Bounding an observable with 2-RDM conditions: 10 electrons in 7 orbitals of NO⁻ at 1.14 Å

NO⁻, with its nuclei 1.14 Å apart along z. We keep 10 electrons in 7 delocalized ROHF/cc-pVDZ orbitals of the triplet, named by their main parts, and freeze the other 6. Filled in the mean field: 1 = sp(O) + σ(N–O), 2 = sp(O) − σ(N–O), 3 = πx(N–O), 4 = πy(N–O). Half filled: 5 = πx*(N–O), 6 = πy*(N–O). Empty: 7 = σ*(N–O).

H = Σ h_pq E_pq + ½ Σ (pq|rs)(E_pq E_rs − δ_qr E_ps), where E_pq = a_p†a_q + b_p†b_q, and a and b annihilate up and down electrons. Our bounds are for this finite model, defined by these rounded integrals, with h_pq = h_qp, (pq|rs) = (qp|rs) = (rs|pq) and all others zero. Repulsion integrals under 12 were replaced by their mean field. All energies are in millihartree.
h11 = −6764, h22 = −5696, h33 = −5347, h44 = −5347, h55 = −4303, h66 = −4303, h77 = −4795, h12 = 254, h17 = 573, h27 = −25, h35 = 533, h46 = 533
(11|11) = 849, (11|22) = 678, (11|33) = 674, (11|44) = 674, (11|55) = 546, (11|66) = 546, (11|77) = 771, (22|22) = 778, (22|33) = 607, (22|44) = 607, (22|55) = 479, (22|66) = 479, (22|77) = 621, (33|33) = 625, (33|44) = 573, (33|55) = 517, (33|66) = 483, (33|77) = 620, (44|44) = 625, (44|55) = 483, (44|66) = 517, (44|77) = 620, (55|55) = 556, (55|66) = 511, (55|77) = 581, (66|66) = 556, (66|77) = 581, (77|77) = 790
(12|12) = 123, (13|13) = 107, (14|14) = 107, (15|15) = 30, (16|16) = 30, (17|17) = 142, (23|23) = 44, (24|24) = 44, (25|25) = 35, (26|26) = 35, (27|27) = 88, (34|34) = 26, (35|35) = 139, (36|36) = 13, (37|37) = 33, (45|45) = 13, (46|46) = 139, (47|47) = 33, (56|56) = 23, (57|57) = 36, (67|67) = 36
(11|12) = −94, (11|17) = −110, (11|35) = −82, (11|46) = −82, (22|12) = 59, (22|17) = −72, (22|27) = 80, (22|35) = −135, (22|46) = −135, (33|12) = −14, (33|17) = −82, (33|35) = −87, (33|46) = −73, (44|12) = −14, (44|17) = −82, (44|35) = −73, (44|46) = −87, (55|12) = −54, (55|17) = 15, (55|27) = −51, (55|35) = 43, (55|46) = 33, (66|12) = −54, (66|17) = 15, (66|27) = −51, (66|35) = 33, (66|46) = 43, (77|12) = −114, (77|17) = −41, (77|27) = −44
(12|17) = −28, (12|27) = 69, (12|35) = −74, (12|46) = −74, (13|15) = −30, (13|23) = 22, (13|25) = −46, (13|37) = −23, (13|57) = 45, (14|16) = −30, (14|24) = 22, (14|26) = −46, (14|47) = −23, (14|67) = 45, (15|23) = −28, (15|25) = 12, (15|37) = 26, (16|24) = −28, (16|26) = 12, (16|47) = 26, (17|27) = −74, (17|35) = 97, (17|46) = 97, (23|25) = −24, (24|26) = −24, (25|57) = −19, (26|67) = −19, (27|35) = −77, (27|46) = −77, (34|56) = 17, (35|46) = 113, (36|45) = 13

We want two-sided bounds on A = E64, the one-electron density matrix element between πy(N–O) and πy*(N–O), in the lowest triplet. Which conditions matter for it? The variational 2-RDM (two-electron reduced density matrix) lower bound, or bootstrap, is a semidefinite program. Its unknowns are the one- and two-body moments (expectation values), and it minimizes ⟨H⟩ under conditions that the true state meets. The moments that it finds, the minimizer, need not be those of any state. They can be taken real, and averaged over spin rotations and the changes of orbitals' signs that leave H unchanged. For an open shell, averaging over rotations makes the program smaller but the bound weaker. We start with the sum rules ⟨N⟩ = 10, ⟨E_pq N⟩ = 10⟨E_pq⟩ and ⟨S²⟩ = 2, and with ⟨O†O⟩ ≥ 0 for every O that removes two electrons (the P condition), adds two (Q) or moves one (G). To bound A, we minimize ⟨A⟩ or ⟨−A⟩ instead, with the ceiling ⟨H⟩ ≤ −29578.22, which is just above the energy of the trial state. At each step we try further conditions, going on to larger ones, up to a limit, if none gains much. We shortlist them by their results, and from that list keep the cheapest that narrows the range at least three quarters as much as the best. Tables also give the gain in the energy bound.

For orbital 1, say, n1 = E11, m1 = 2 − n1, q1 = n1 − 1, S1 is its spin, and z1, s1 and d1 project on zero, single and double occupation. A configuration lists the number of electrons in each orbital. We compare with a trial state, here the lowest triplet eigenvector, at −29578.230. Its main configurations, with their weights rounded down, are 2222110 97.4%, 2211220 0.88%, 2112211 0.26%, 2121121 0.26%, 1212211 0.19%, 1221121 0.19%. Numbers are computed in floating point unless they are called proved. Proved bounds are rounded outwards. Unproved energies and gains can be off by 1 in their last digit, as we round them so that they add up. Working uses the printed numbers, an expectation value given without working uses the unrounded moments, and a 0 may be a small number rounded.

The trial state has ⟨A⟩ = 0.0316. Adding λA to H, made Hermitian, would change its energy by λ⟨A⟩ − ½χλ² to second order, with χ = 1.3 per hartree. So actual states with a small extra energy g can shift ⟨A⟩ by about √(2χg). P, Q and G bound the energy by −29582.111, which is g = 3.891 below the ceiling, and that suggests a range of ±0.1006. Diagonalizing H + λA for all λ shows that actual triplet states within that g shift it by −0.1008 and +0.0997 at most.

Step 1. The range is −0.0673 to 0.1332, a width of 0.2005. We always look at the end that is further from the trial state's value. Here that is the upper end, the minimizer of ⟨−A⟩. We show a few of the moments, rounded, in units of 10⁻⁴. We mostly pick ones that differ a lot from the trial state's, or that A or a test below depends on.
moment | meaning | trial state | minimizer
q6 | excess electrons in πy*(N–O) | 150 | 352
s6 | πy*(N–O) singly occupied | 9850 | 9647
m1n7 | holes in orbital 1 times electrons in σ*(N–O) | 109 | 152
E64 | an electron from πy(N–O) to πy*(N–O) | 316 | 1332
E53q6 | an electron from πx(N–O) to πx*(N–O), times excess electrons in πy*(N–O) | −41 | −165
E51E25 | electrons from orbital 1 to πx*(N–O) and from πx*(N–O) to orbital 2 | −50 | −27
E53E64 | electrons from πx(N–O) to πx*(N–O) and from πy(N–O) to πy*(N–O) | −937 | −1083
Against the trial state, the minimizer changes the terms of H that move no electrons by +13.08. Among the others, it saves most on moving two electrons from πx(N–O) and πy(N–O) to πx*(N–O) and πy*(N–O) (−2.93), then an electron from πx(N–O) to πx*(N–O) (−2.48), then two electrons from orbital 1 and πy(N–O) to πy*(N–O) and σ*(N–O) (−1.94).

In the first two steps we search separately for broken equations ⟨[H, E_pq]⟩ = 0, and may reserve a numbered test for one of them, even if other kinds of test promise more. To find the other numbered tests, we scan thousands of simple inequalities at the minimizer, and pick a few that it breaks, favouring short ones with a large estimated gain.

(1) An eigenstate's energy doesn't change to first order when πy*(N–O) is rotated into πy(N–O), so ⟨[H, E46]⟩ = 0. We write out the commutator's largest terms, with the moments as plain numbers, and add the others last.
⟨[H, E46]⟩ = ⟨−649 E64 + 47 − 43 s6 + 239 E64n6 − 106 E53E64 − 97 E71E64 + 226 E53q6 + …⟩ = −649(0.1332) + 47 − 43(0.9647) + 239(0.1333) − 106(−0.1083) − 97(−0.0633) + 226(−0.0165) + (−1.68) ≈ −36.86, which is impossible.

(2) An odd number of electrons in orbitals 1, 2, 5 and 7 leaves a net spin. With Y = m1 + m2 + q5 − n7 and T = S1 + S2 − S5 + S7, Y + 2Tz is odd, so its square is at least 1, and averaging over rotations gives 3Y² + 4T² ≥ 3.
⟨Y²⟩ = ⟨1 + m1 + m2 + n7 + 2 z1 + 2 z2 − s5 + 2 d7 + 2 m1m2 + 2 m1q5 − 2 m1n7 + 2 m2q5 − 2 m2n7 − 2 q5n7⟩ = 10000 + 91 + 98 + 196 + 2(17) + 2(14) − 9841 + 2(68) + 2(14) + 2(16) − 2(152) + 2(16) − 2(150) − 2(44) = 142
⟨T²⟩ = ⟨¾ s1 + ¾ s2 + ¾ s5 + ¾ s7 + 2 S1·S2 − 2 S1·S5 + 2 S1·S7 − 2 S2·S5 + 2 S2·S7 − 2 S5·S7⟩ = ¾(56) + ¾(69) + ¾(9841) + ¾(61) + 2(−10) − 2(12) + 2(−21) − 2(10) + 2(−30) − 2(−4) ≈ 7362
⟨3Y² + 4T² − 3⟩ = 3(142) + 4(7362) − 30000 = −126, which is impossible. The trial state gives 195.

Erdahl's T2 condition is ⟨O†O + OO†⟩ ≥ 0 for any sum O of products of a creator followed by two annihilators. The three-body terms cancel.
(3) This tests the amplitude for moving an electron from orbital 1 to orbital 2 with the T2 operators u = E51a7, v = E52a7 and w = E57a2, writing (u,v) for ⟨u†v + vu†⟩.
(u,u) = ⟨½ m1 + ½ n7 + ½ m1q5 − ½ m1n7 − ½ q5n7 − 2 S1·S5⟩ = ½(91) + ½(196) + ½(16) − ½(152) − ½(44) − 2(12) = 29.5
(v,v) = ⟨½ m2 + ½ n7 + ½ m2q5 − ½ m2n7 − ½ q5n7 − 2 S2·S5⟩ = ½(98) + ½(196) + ½(16) − ½(150) − ½(44) − 2(10) = 38
(w,w) = ⟨½ m2 + ½ n7 + ½ m2q5 − ½ m2n7 − ½ q5n7 − 2 S5·S7⟩ = ½(98) + ½(196) + ½(16) − ½(150) − ½(44) − 2(−4) = 66
(u,v) = ⟨½ E21n7 + E51E25⟩ = ½(135) + (−27) = 40.5
(u,w) = ⟨−½ E51E25 + ½ E71E27⟩ = −½(−27) + ½(−120) = −46.5
(v,w) = ⟨−¼ m2 − ¼ n7 − ¼ m2q5 + ¼ m2n7 + ¼ q5n7 + S2·S5 − S2·S7 + S5·S7⟩ = −¼(98) − ¼(196) − ¼(16) + ¼(150) + ¼(44) + 10 − (−30) + (−4) = 7
For O = 2u − v + w, (O,O) = 4(29.5) + 38 + 66 − 4(40.5) + 4(−46.5) − 2(7) = −140, which is impossible. The trial state gives 208.

T1 is like T2, but for products of three annihilators. Braces limit O to some orbitals. Doublet or quartet limits O to that spin. We can ask that a few orbitals have a positive reduced density matrix, with only the electron numbers and spins that the other orbitals can complete. Its higher moments are new unknowns, shared with any other condition on those orbitals. The Brillouin conditions are ⟨[H, E_pq]⟩ = 0, which holds in any eigenstate.
A condition's cost is its number of Lagrange multipliers: one for an equation or inequality, and r(r + 1)/2 for each spin block with r rows, which makes 3724 for P, Q and G.
To search for good orbitals for a type of condition, we estimate the gains of many choices for the end that we look at, solve with up to three of the most promising, and list the best for that end. Other candidates may just take the orbitals of a numbered test. In all we solve with 15 conditions, and list 8.
condition | cost | energy gain | least ⟨A⟩ | greatest ⟨A⟩ | width
(1) alone | 1 | 0.000 | −0.0185 | 0.0848 | 0.1033
(2) alone | 1 | 0.010 | −0.0672 | 0.1329 | 0.2001
(3) alone | 1 | 0.014 | −0.0672 | 0.1327 | 0.1999
(3) with any coefficients | 6 | 0.015 | −0.0672 | 0.1327 | 0.1999
Brillouin conditions | 21 | 0.000 | 0.0064 | 0.0583 | 0.0519
quartet T2 on {1,2,7} | 45 | 0.014 | −0.0671 | 0.1330 | 0.2001
density matrix of {4,6,7} | 77 | 0.154 | −0.0658 | 0.1307 | 0.1965
T1 on {1,2,4,7} | 220 | 0.080 | −0.0663 | 0.1321 | 0.1984
The Brillouin conditions close 0% of the energy gap, but 74% of the range. We keep the Brillouin conditions.

Step 2. We look at the upper end, the minimizer of ⟨−A⟩.
moment | meaning | trial state | minimizer
d7 | σ*(N–O) doubly occupied | 36 | 77
s5 | πx*(N–O) singly occupied | 9850 | 9795
s6 | πy*(N–O) singly occupied | 9850 | 9721
E64 | an electron from πy(N–O) to πy*(N–O) | 316 | 583
E53E64 | electrons from πx(N–O) to πx*(N–O) and from πy(N–O) to πy*(N–O) | −937 | −1319

(4) The spin of πy(N–O) can couple to σ*(N–O) only while that holds one electron, and S4·S7 is −¾ in a singlet and ¼ in a triplet. So S4·S7 ≤ ¼ s7.
⟨¼ s7 − S4·S7⟩ = ¼(53) − 21 = −7.75, which is impossible. The trial state gives 20.1.

(5) While πx*(N–O) holds one electron, the other orbitals have spin ½ or 3/2, to make 1 in all. Then S5·S = ½(S² + S5² − (S − S5)²) is 1 or −½. So S5·S ≤ s5.
⟨S5·S⟩ = ⟨¾ s5 + S1·S5 + S2·S5 + S3·S5 + S4·S5 + S5·S6 + S5·S7⟩ = ¾(9795) + 13 + 8 + (−3) + 25 + 2420 + 3 ≈ 9812
⟨s5 − S5·S⟩ = 9795 − 9812 = −17, which is impossible. The trial state gives 5.2.

T2′ extends T2 by letting each of its two squares add its own single annihilators, on any of the same orbitals, to O. Three sets in braces give the orbitals for each of O's three factors.
We solve with 24 conditions, and list 10. From a long list like this one we also drop some at random, but never the best of all for that end.
condition | cost | energy gain | least ⟨A⟩ | greatest ⟨A⟩ | width
(4) alone | 1 | 0.000 | 0.0064 | 0.0580 | 0.0516
(5) for every choice of orbitals | 7 | 0.095 | 0.0065 | 0.0581 | 0.0516
density matrices of {1,4,7}, {2,5,7}, {3,5,7} and {4,6,7} | 308 | 0.482 | 0.0083 | 0.0551 | 0.0468
T2′ on {5,6}†{2,7}{1,2,7} | 372 | 0.615 | 0.0100 | 0.0570 | 0.0470
T2 on {3,5}†{4,6}{1,2,7} | 378 | 0.216 | 0.0071 | 0.0556 | 0.0485
T2 on {4,5,6}†{1,2,7}{1,2,7} | 423 | 0.721 | 0.0105 | 0.0558 | 0.0453
T2′ on {4,5,6}†{1,2,7}{1,2,7} | 825 | 0.734 | 0.0106 | 0.0557 | 0.0451
T1 on {1,2,3,4,7} | 875 | 0.203 | 0.0076 | 0.0576 | 0.0500
quartet T2 on {1,2,4,6,7} | 1275 | 0.181 | 0.0075 | 0.0573 | 0.0498
T2 on {4,5,6,7}†{1,2,7}{2,4,7} | 1896 | 0.908 | 0.0106 | 0.0539 | 0.0433
We keep T2 on {4,5,6}†{1,2,7}{1,2,7}.

Step 3. We look at the upper end, the minimizer of ⟨−A⟩.
moment | meaning | trial state | minimizer
d7 | σ*(N–O) doubly occupied | 36 | 73
m4 | holes in πy(N–O) | 154 | 277
s6 | πy*(N–O) singly occupied | 9850 | 9742
E64 | an electron from πy(N–O) to πy*(N–O) | 316 | 558
E53E64 | electrons from πx(N–O) to πx*(N–O) and from πy(N–O) to πy*(N–O) | −937 | −1302

(6) An odd number of electrons in orbitals 1 and 2 leaves a net spin. With Y = m1 + m2 − 1 and T = S1 + S2 + 2 S7, Y + 2Tz is odd, so 3Y² + 4T² ≥ 3.
⟨Y²⟩ = ⟨1 − m1 − m2 + 2 z1 + 2 z2 + 2 m1m2⟩ = 10000 − 90 − 90 + 2(15) + 2(12) + 2(12) = 9898
⟨T²⟩ = ⟨¾ s1 + ¾ s2 + 3 s7 + 2 S1·S2 + 4 S1·S7 + 4 S2·S7⟩ = ¾(61) + ¾(66) + 3(59) + 2(−8) + 4(−24) + 4(−30) ≈ 40
⟨3Y² + 4T² − 3⟩ = 3(9898) + 4(40) − 30000 = −146, which is impossible. The trial state gives 226.

We solve with 28 conditions, and list 10.
condition | cost | energy gain | least ⟨A⟩ | greatest ⟨A⟩ | width
(6) for every choice of orbitals | 105 | 0.026 | 0.0105 | 0.0557 | 0.0452
density matrix of {1,4,6,7} | 427 | 0.681 | 0.0129 | 0.0511 | 0.0382
quartet T2 on {1,4,7}†{1,4,6,7}{2,4,6,7} | 465 | 0.068 | 0.0106 | 0.0553 | 0.0447
T2′ on {4,6,7} | 606 | 0.057 | 0.0106 | 0.0551 | 0.0445
density matrices of {1,2,4,7} and {1,4,6,7} | 854 | 0.733 | 0.0132 | 0.0507 | 0.0375
T2 on {3,5}†{1,2,4,7}{2,4,6,7} | 1291 | 0.575 | 0.0129 | 0.0522 | 0.0393
T1 on {1,2,4,5,6,7} | 2695 | 0.058 | 0.0110 | 0.0553 | 0.0443
T2′ on {1,4,6,7} | 2928 | 0.234 | 0.0108 | 0.0539 | 0.0431
T2′ on {3,4,5,7}†{1,2,7}{4,6,7} | 3931 | 0.503 | 0.0122 | 0.0518 | 0.0396
quartet T2 on {1,2,4,5,6,7} | 4095 | 0.151 | 0.0112 | 0.0549 | 0.0437
We keep the density matrix of {1,4,6,7}.

Step 4. We look at the upper end, the minimizer of ⟨−A⟩.
moment | meaning | trial state | minimizer
m4 | holes in πy(N–O) | 154 | 258
s6 | πy*(N–O) singly occupied | 9850 | 9752
E64 | an electron from πy(N–O) to πy*(N–O) | 316 | 511
E53E64 | electrons from πx(N–O) to πx*(N–O) and from πy(N–O) to πy*(N–O) | −937 | −1234
E71E64 | electrons from orbital 1 to σ*(N–O) and from πy(N–O) to πy*(N–O) | −588 | −790

The stability condition is ⟨[O†, [H, O]]⟩ ≥ 0 for every combination O of the E_pq, which keeps N and S and so can't lower the energy.
We solve with 31 conditions, and list 10.
condition | cost | energy gain | least ⟨A⟩ | greatest ⟨A⟩ | width
T2 on {1,2,3} | 423 | 0.000 | 0.0129 | 0.0511 | 0.0382
density matrix of {1,3,5,7} | 427 | 0.659 | 0.0157 | 0.0485 | 0.0328
T1 on {1,2,7}{1,3,5,7}{2,3,5,7} | 796 | 0.040 | 0.0132 | 0.0510 | 0.0378
density matrices of {1,3,5,7} and {3,4,5,6} | 854 | 0.882 | 0.0167 | 0.0475 | 0.0308
stability condition | 1225 | 0.000 | 0.0129 | 0.0511 | 0.0382
T1 on {1,2,7}{1,3,5,6,7}{2,3,5,6,7} | 2143 | 0.045 | 0.0133 | 0.0510 | 0.0377
quartet T2 on {1,2,3,4,5,6,7}†{1,3,5,6,7}{2,3,5,6,7} | 5565 | 0.115 | 0.0136 | 0.0510 | 0.0374
all of T1 | 6958 | 0.137 | 0.0136 | 0.0505 | 0.0369
T2 on {1,2,3,5,7} | 9150 | 0.682 | 0.0165 | 0.0489 | 0.0324
T2′ on {3,4,5,6}†{5,6,7}{1,2,3,4,5,7} | 11983 | 0.397 | 0.0146 | 0.0492 | 0.0346
We keep the density matrices of {1,3,5,7} and {3,4,5,6}.

In one more step we solve with 21 conditions, but the one that we would keep narrows the range by only 5%. We stop without it.

For comparison, we add whole conditions to P, Q and G in place of ours.
condition | cost | energy gap | width | width with the Brillouin conditions too
all of T1 | 6958 | 3.271 | 0.1841 | 0.0463
all of T2′ | 74781 | 0.196 | 0.0464 | 0.0101

For the member of the multiplet with Sz = S, which S₊ annihilates, instead of the average over rotations, P, Q and G alone would cost 10675 and leave an energy gap of 0.821.

For the conditions that we kept, the Lagrange multipliers write A and −A as constants plus terms with nonnegative expectation values (sum-of-squares certificates, too long to print). Rounding them and the trial state, checking in exact arithmetic and rounding the result outwards proves 0.0167 ≤ ⟨A⟩ ≤ 0.0476.